The 2pπ level of NB¹¹⁺ at R = 1 bohr

An electron in ℝ³ has H = −½Δ − 7/r_A − 5/r_B in atomic units, with A and B fixed 1 apart. In ξ = r_A+r_B and η = r_B−r_A, 2pπ has axial angular momentum m = 1, no node in ξ and no node in η. We enclose the 2pπ eigenvalue E.

Bounds are rounded outwards (lower ones down, upper ones up). Gaps and percentages come from the printed numbers, unless stated otherwise.

At R = 0 the level is the 2p state of charge 12, at −18. At large R, 2pπ becomes A's n = 2 parabolic state with n₁ = 0, n₂ = 0, at −49/8.

With E = −2p², 2r_Ar_B(H−E) splits into
X = −∂(ξ²−1)∂ + 1/(ξ²−1) + p²(ξ²−1) − 12ξ on ξ > 1 and Y = −∂(1−η²)∂ + 1/(1−η²) + p²(1−η²) − 2η on |η| < 1.
Let α be X's lowest eigenvalue, and β Y's lowest. Both grow with p, and they cancel at the p of 2pπ. So any p and λ with α ≥ λ ≥ −β prove E ≥ −2p², and the reverse inequalities prove the reverse.

For a lower bound take p = 2.36 and λ = −5.82, and put ν = 12/2p = 150/59 and x = 4.72(ξ−1). Expand in Laguerre functions, f = √x e^(−x/2) Σ cₖLₖ⁽¹⁾(x), whose squared norms go as the binomials C(k+1,1). X is the diagonal 9.44(k+1) − ν(ν−1) − 12, plus D†D with D = x d/dx + x/2 − 91/59, minus 2.36/(x+9.44). D†D is a sum of squares that link neighbouring k. The last term is −1/4 plus more squares, since f²x/(x+9.44) is the minimum of (f−d)² + xd²/9.44 over a second series d with coefficients dₖ. Dropping the squares that reach k ≥ 2 can only lower X + 5.82. It leaves a diagonal tail ≥ 17.9 and this form, exact in the proof and rounded here:
−0.9113c₀² + 17.06c₁² + (1.042c₀ + 2c₁)² + 0.25(c₀ − d₀)² + 0.5(c₁ − d₁)² + 0.05297(d₀ − d₁)².
Gaussian elimination, here and below on the exact form, gives the pivots 0.303 (d₀), 0.219 (c₀), 0.535 (d₁), 1.70 (c₁). Each negative one counts an eigenvalue under λ, and with no negative pivot, α ≥ −5.82.

On series Σ (2l+1)uₗPₗ⁽¹⁾(η) of associated Legendre functions, Y − 5.82 has the form Σ C(l+1,2)[(2l+1)(l²+l−7.82)uₗ² + 2(l+2)(uₗ−uₗ₊₁)² + 5.5696(l+2)(l+3)(uₗ−uₗ₊₂)²/(2l+3)]. Dropping the squares that reach l ≥ 5 leaves a tail ≥ 22.18 and this symmetric 4×4 band matrix:
l | diagonal | to l+1 | to l+2 | pivot
1 | 1.907 | −6 | −13.37 | 1.91
2 | 50.44 | −24 | −47.74 | 31.6
3 | 272.9 | −60 | – | 41.0
4 | 1204 | – | – | 508
With no negative pivot, β ≥ 5.82 and E ≥ −2(2.36)² ≥ −11.14.

For an upper bound keep every square, but set the coefficients with k ≥ 2 or l ≥ 5 to zero, which can only raise α and β. At p = 2.34, λ = −5.9 and ν = 100/39, X + 5.9 gives
−1.001c₀² + 16.72c₁² + (1.064c₀ + 2c₁)² + 2(0.06410c₁)² + 0.25(c₀ − d₀)² + 0.5(c₁ − d₁)² + 0.05342(d₀ − d₁)² + 0.1603d₁²,
which is about −1.5 at (d₀, c₀, d₁, c₁) = (6, 8, 0, −1), so α < −5.9. Y − 5.9 gives Σ C(l+1,2)[(2l+1)(l²+l−7.9)uₗ² + 2(l+2)(uₗ−uₗ₊₁)² + 5.4756(l+2)(l+3)(uₗ−uₗ₊₂)²/(2l+3)], which is about −1.5 at (u₁, u₂, u₃, u₄) = (21, 3, 1, 0). So β < 5.9 and E < −10.95.

Keeping N Laguerre and L Legendre terms, and tuning p, gives these bounds on E. The spreads are the distances between the two bounds on α, and on β, at the true p.
N | L | α spread | β spread | lower | upper | gap/(−E) | time
0 | 0 | – | – | −23.2 | none | – | 7 ms
2 | 2 | 8×10⁻⁵ | 4 | −18.7 | −10.7 | 73% | 20 ms
2 | 4 | 8×10⁻⁵ | 0.1 | −11.100 | −11.005 | 0.86% | 10 ms
2 | 6 | 8×10⁻⁵ | 0.0002 | −11.00746 | −11.00719 | 0.0025% | 8 ms
3 | 8 | 8×10⁻⁷ | 1×10⁻⁷ | −11.00721286 | −11.00721196 | 8.2×10⁻⁶% | 10 ms
The first row, with no squares, solves 4p + 6/p − 36/p² = 12.25. With long cuts but one whole group of squares omitted, the bound is −18.5 without p²(1−η²) (68% too low), −12.7 without 2(1−η) (15% too low), −11.76 without D†D (6.8% too low) and −11.053 without the differences of the dₖ (0.42% too low).

Uncertified, the eigenfunctions of X and Y for 2pπ have ⟨ξ⟩ = 1.518, ⟨ξ²⟩ = 2.430, ⟨η⟩ = 0.320 and ⟨η²⟩ = 0.300. So ⟨1/r_A⟩ = 2(1.518 + 0.320)/(2.430 − 0.300) = 1.73, ⟨1/r_B⟩ = 2(1.518 − 0.320)/(2.430 − 0.300) = 1.12. Their unrounded values give ⟨−½Δ⟩ = 6.69 and, by the virial theorem, dE/dR = 4.3.

Changing the number of η nodes from 0, cuts that reach a gap of 0.01% before rounding give:
level | ξ, η nodes | p | N | L | E
2pπ | 0, 0 | 2.3 | 2 | 6 | [−11.008, −11.007]
3dπ | 0, 1 | 2.0 | 3 | 6 | [−8.0773, −8.0770]
4fπ | 0, 2 | 1.6 | 4 | 7 | [−4.8446, −4.8445]
5gπ | 0, 3 | 1.2 | 4 | 7 | [−2.9844, −2.9841]
6hπ | 0, 4 | 1.0 | 5 | 8 | [−2.0337, −2.0336]